40 spins with all-to-all anisotropic exchange: bounds from sums of squares

40 spins ½ in a fully symmetric state have ferromagnetic couplings along x and ferromagnetic ones along y, in a field (8, 0, 200). On the 41 states of S = 20, with [S_x, S_y] = iS_z,
H = −3 S_x² − S_y² − 8 S_x − 200 S_z.
Bound the lowest eigenvalue E.

Bounds are rounded outwards (lower ones down, upper ones up). Gaps come from the printed numbers, unless stated otherwise.

A coherent state along the unit vector n has ⟨S_x²⟩ = 390 n_x² + 10, so ⟨H⟩ = −1170 n_x² − 390 n_y² − 160 n_x − 4000 n_z − 40. At n = (0.095, 0, √0.990975), E ≤ −4047.66. At the unrounded minimum the curvatures of ⟨H⟩/S are 84.98 and 161.9, so harmonic fluctuations would lower its −4047.668 by (√161.9 − √84.98)²/4, to −4050.740 (uncertified). With m the projection on the unrounded best n, the states m = 19 and 18 lie 123 and 251 above m = 20, and |⟨20|H|18⟩| ≈ 27.5. Mixing m ≥ 18 gives E ≤ −4050.659, m ≥ 16 gives E ≤ −4050.756 and m ≥ 12 gives E ≤ −4050.758.

Berezin–Lieb. H is an integral over coherent-state projectors, which resolve the identity, of a function found by S_x → 21 n_x and S_x² → 21·21.5 n_x² − 10.5. So E is at least that function's minimum on the sphere. The function is −1354.5 n_x² − 451.5 n_y² − 168 n_x − 4200 n_z + 42. Adding 2113.02 (n² − 1) and completing squares, E ≥ 42 − 2113.02 − 84²/758.52 − 2100²/2113.02 ≥ −4167.39.

Real squares. Adding 4.9 times the Casimir S_x² + S_y² + S_z² = 420 gives H + 2058 = 1.9 S_x² + 3.9 S_y² + 4.9 S_z² − 8 S_x − 200 S_z. Completing each square, E ≥ −2058 − 4²/1.9 − 100²/4.9 ≥ −4107.24. Equality would need the sharp values S_x ≈ 2.11, S_y = 0 and S_z ≈ 20.4, against ΔS_x ΔS_y ≥ |⟨S_z⟩|/2 ≈ 10.2.

Complex squares are positive too, and bring in the commutators:
A = 1.959 S_x + 2.754 iS_y − 3.671, A†A = 3.837681 S_x² + 7.584516 S_y² − 14.382978 S_x − 5.395086 S_z + 13.476241,
B = 4.959 S_z − 0.658 iS_y − 98.623, B†B = 0.432964 S_y² + 24.591681 S_z² − 3.263022 S_x − 978.142914 S_z + 9726.496129.
With 4.959 times the Casimir,
H + 2082.78 = 1.959 S_x² + 3.959 S_y² + 4.959 S_z² − 8 S_x − 200 S_z = A†A/1.959 + B†B/4.959 + r S_y² − 3.671²/1.959 − 98.623²/4.959,
where r = 3.959 − 2.754²/1.959 − 0.658²/4.959 ≈ 6.5×10⁻⁵ > 0. So E ≥ −2082.78 − 3.671²/1.959 − 98.623²/4.959 ≥ −4051.05.

Diagonalization gives E ≤ −4050.75870, which is about 3.09 below the best coherent state's −4047.668. Gaps are shares of that 3.09. The ground state's unrounded moments give ⟨A†A/1.959⟩ ≈ 0.030, ⟨B†B/4.959⟩ ≈ 0.25 and ⟨r S_y²⟩ ≈ 0.00047. The best sums of squares of polynomials of degree d in the spin give these bounds, beside the (uncertified) moments of their dual solutions. Each row has its own certificate, which isn't printed, so d = 1 can beat the rounded squares above.
d | operators | E ≥ | gap | ⟨S_x²⟩ | ⟨S_y²⟩ | ⟨S_z²⟩ | ⟨S_x⟩ | ⟨S_z⟩ | time
1 | 4 | −4051.04112 | 9.1% | 17.48 | 7.07 | 395.45 | 1.87 | 19.88 | 20 ms
2 | 9 | −4050.75871 | 0.00032% | 17.09 | 7.29 | 395.62 | 1.88 | 19.89 | 60 ms
exact | – | −4050.75871 | – | 17.09 | 7.29 | 395.62 | 1.88 | 19.89 | –

For other spins, with the linear terms multiplied by S/20, the energy, that scale and each method's gap are below. The row S = 20 uses the figures above, and the others unrounded ones.
S | E ≤ | scale | Berezin–Lieb | real squares | d = 1 | d = 2
5 | −261.08 | 0.648 | 4319% | 2071% | 40% | ≤0.01%
10 | −1023.30 | 1.46 | 3950% | 1906% | 19% | ≤0.01%
20 | −4050.75 | 3.09 | 3774% | 1828% | 9.1% | 0.00032%
40 | −16117.59 | 6.37 | 3688% | 1789% | 4.5% | ≤0.01%
80 | −64298.98 | 12.9 | 3645% | 1771% | 2.2% | ≤0.01%